Weighted clusters for the spin-1/2 Heisenberg model in a field on the line graph of the Cairo pentagonal lattice, J = (1, 1, 1, 1), h = 2.5

Spins 1/2 sit on the infinite line graph of the Cairo pentagonal lattice (a site on each of its bonds, with two sites joined if those bonds meet). Its 2D cell has ten sites (A1 to A8, B1, B2), and B2(−1,0) is B2 shifted by (−1,0) cells. Each cell's 24 bonds form four symmetry classes:
class 1, J₁ = 1: A1–A5, A1–A8, A2–A3, A2–A6, A3–A4, A4–A6, A5–A7, A7–A8 (making squares)
class 2, J₂ = 1: A1–A7, A2–A4, A3–A6, A5–A8 (making dimers)
class 3, J₃ = 1: A1–B1, A2–B1, A3–B2(−1,0), A4–B1(0,−1), A5–B2, A6–B2, A7–B1(1,0), A8–B2(0,1) (making four-arm stars)
class 4, J₄ = 1: A1–A2, A3–A5(−1,0), A4–A7(−1,−1), A6–A8(0,−1) (making dimers)
H = Σ J Sᵢ·Sⱼ − h Σ Sᶻᵢ counts each bond once, with h = 2.5 and ħ = 1. Bound the ground-state energy per site, e.

Bounds are rounded outwards (lower ones down, upper ones up), and the levels in the term-by-term sum down; a tiny safety margin can shift even round values. Gaps and percentages come from the printed numbers.

Let c₁, c₂, c₃, c₄ be the means of ⟨S·S⟩ over each class and m(A), m(B) those of ⟨Sᶻ⟩ over each letter's sites. Then e = 0.8 c₁ + 0.4 c₂ + 0.8 c₃ + 0.4 c₄ − 2m(A) − 0.5 m(B). Let each bond take the field 0.5 |J| from an A site and 0.625 |J| from a B site. One bond splits by its total Sᶻ, with levels −0.75, 0.25, −0.25, 0.75 in classes 1, 2 and 4; −0.25 ± √(0.5² + 0.0625²), −0.3125, 0.8125 in class 3. Term by term, e ≥ −(8/5) × 0.75 − (4/5) × 0.7539 > −1.8032.

Any state bounds e from above. These repeat a unit along the given cell vectors, perhaps with commuting or disjoint gates on top, so that interval arithmetic can evaluate them on the infinite lattice.
optimized unit | repeated by | e ≤
ten unentangled spins | (1,0) (0,1) | −0.7166
ten spins with 24 commuting gates exp(−iθSᶻSᶻ), one a bond, in local axes | (1,0) (0,1) | −0.7649
one 10-site cluster | (1,0) (0,1) | −0.7885
one 15-site and one 5-site cluster joined by two 4-site and four 3-site gates | (1,0) (0,2) | −0.7987

For Anderson's cluster bound, spread one cell's total couplings, 8 for c₁, 4 for c₂, 8 for c₃, 4 for c₄, −20 for m(A) and −5 for m(B), over the matching terms in a cluster, to make an operator W. Averaged over its symmetry copies, ⟨W⟩ = 10e in the ground state, so e ≥ λ/10 for its lowest eigenvalue λ. The weights can be tuned, and other terms added with weights that cancel over equivalent places, since neither changes that average. These are five of 38 clusters tried with tuned weights, each the best trade-off of bound and simplicity in its size range, except IV, picked as a weaker contrast:
I, A1 with its five neighbours and one further site: A1, A8, A5, A7, B1, A2, A4(0,1)
II, a tetrahedron with five of its eight neighbours: A1, A5, A7, A8, B1, A2, B2, B1(1,0), A4(1,1)
III, a tetrahedron with its eight neighbours: A1, A5, A7, A8, B1, B2, B1(1,0), B2(0,1), A2, A3(1,0), A6(0,1), A4(1,1)
IV, a pentagon with five of its seven neighbours and two further sites: A1, A2, A6, B2, A5, B1, A3(1,0), A8(0,−1), A4, A7, A4(1,0), A7(0,−1)
V, a class-2 bond with its six neighbours and six further sites: A1, A7, A5, A8, B1, B1(1,0), A2, A4(1,1), B2, B2(0,1), A3(1,0), A6(0,1), A1(1,0), A7(−1,0)

The table has certified lower bounds on e, with the number of free weights in brackets. The gap is from a row's best bound to the best trial state's energy, relative to that energy's magnitude, 0.7987.
cluster | sites | bonds by class | equal weights | tuned weights | added pair terms | added three-site terms | gap | seconds
I | 7 | 4+2+3+1 | −1.0954 | −0.8637 (11) | −0.8616 (25) | −0.8610 (40) | 7.8% | 0.4
II | 9 | 4+2+5+2 | −0.9937 | −0.8525 (16) | −0.8485 (58) | not run | 6.2% | 0.7
III | 12 | 4+2+8+4 | −1.0023 | −0.8320 (2) | −0.8320 (6) | −0.8317 (12) | 4.1% | 2
IV | 12 | 6+2+6+4 | −1.0196 | −0.9140 (11) | −0.9098 (37) | −0.9069 (134) | 14% | 22
V | 14 | 4+2+10+4 | −1.0677 | −0.8311 (12) | −0.8293 (60) | not run | 3.8% | 31
On V, tuned weights close 88% of the gap from −1.0677 and added pair terms 0.67%. The 9 sites of II beat the 12 of IV by 0.0584.

Number the sites of III from 1 to 12. Each row's terms share its weight evenly.
for | terms | equal weight | mean in a ground state of that W | tuned weight
c₁ | 1–2, 1–4, 2–3, 3–4 | 8 | −0.204 | 8
c₂ | 1–3, 2–4 | 4 | −0.204 | 4
c₃ | 1–5, 2–6, 3–7, 4–8 | 4 | −0.156 | 5.22
c₃ | 5–9, 6–10, 7–12, 8–11 | 4 | 0.237 | 2.78
c₄ | 1–9, 2–10, 3–12, 4–11 | 4 | −0.025 | 4
m(A) | 1, 2, 3, 4 | −10 | 0.067 | −16.36
m(A) | 9, 10, 11, 12 | −10 | 0.493 | −3.64
m(B) | 5, 6, 7, 8 | −5 | 0.440 | −5
Equal weights let m(A) be 0.067 on site 1 but 0.493 on the equivalent site 9. Tuning gives these two terms the weights −4.1 and −0.91, and both means become 0.259 in a mixture of the tuned W's lowest states. For total Sᶻ = 1, 2, 3, 4, 5, W's lowest levels are −7.5052, −8.2950, −8.3202, −8.3185, −7.9128, and no other sector goes below the least of them. With these rounded weights, interval Cholesky factorization proves W ≥ −8.3202, so e ≥ −0.8321. The table's −0.8320 comes from a separate certificate, with the weights tuned to seven decimals.

The best lower bound is the table's entry for V with added pair terms, whose certificate isn't printed. So −0.8293 ≤ e ≤ −0.7987, which is 0.0821 to 0.1127 below the unentangled state's −0.7166. Diagonalizing 10 sites with periods (1,0) (0,1) gives an uncertified −0.8172.
uncertified mean | optimum of cluster V | best trial state | difference × coefficient in e
c₁ | −0.0302 | −0.0310 | −0.0006
c₂ | −0.1178 | −0.0819 | 0.0144
c₃ | −0.0779 | 0.0548 | 0.1062
c₄ | −0.0913 | −0.0874 | 0.0016
m(A) | 0.2527 | 0.2670 | −0.0286
m(B) | 0.3075 | 0.4319 | −0.0622
The last column adds up to 0.0308, which differs from cluster V's gap of 0.0306 owing to rounding.

Retuning cluster III, without added terms, at other values of h gives these bounds, beside some of its uncertified means:
h | e ≥ | m(A) | m(B)
1 | −0.5699 | 0.11 | 0.28
1.5 | −0.6468 | 0.16 | 0.18
2 | −0.7311 | 0.20 | 0.10
3 | −0.9719 | 0.30 | 0.44
3.5 | −1.1501 | 0.41 | 0.50
4.5 | −1.6501 | 0.50 | 0.50
Used as a trial state at another h, the original ground state has energy e + (−0.8 m(A) − 0.2 m(B))(h − 2.5), which can't be below that row's bound. Since e ≤ −0.7987, h = 3 gives 0.8 m(A) + 0.2 m(B) ≤ (−0.9719 + 0.7987)/(−0.5) ≤ 0.347 and h = 1 gives 0.8 m(A) + 0.2 m(B) ≥ (−0.5699 + 0.7987)/1.5 ≥ 0.152.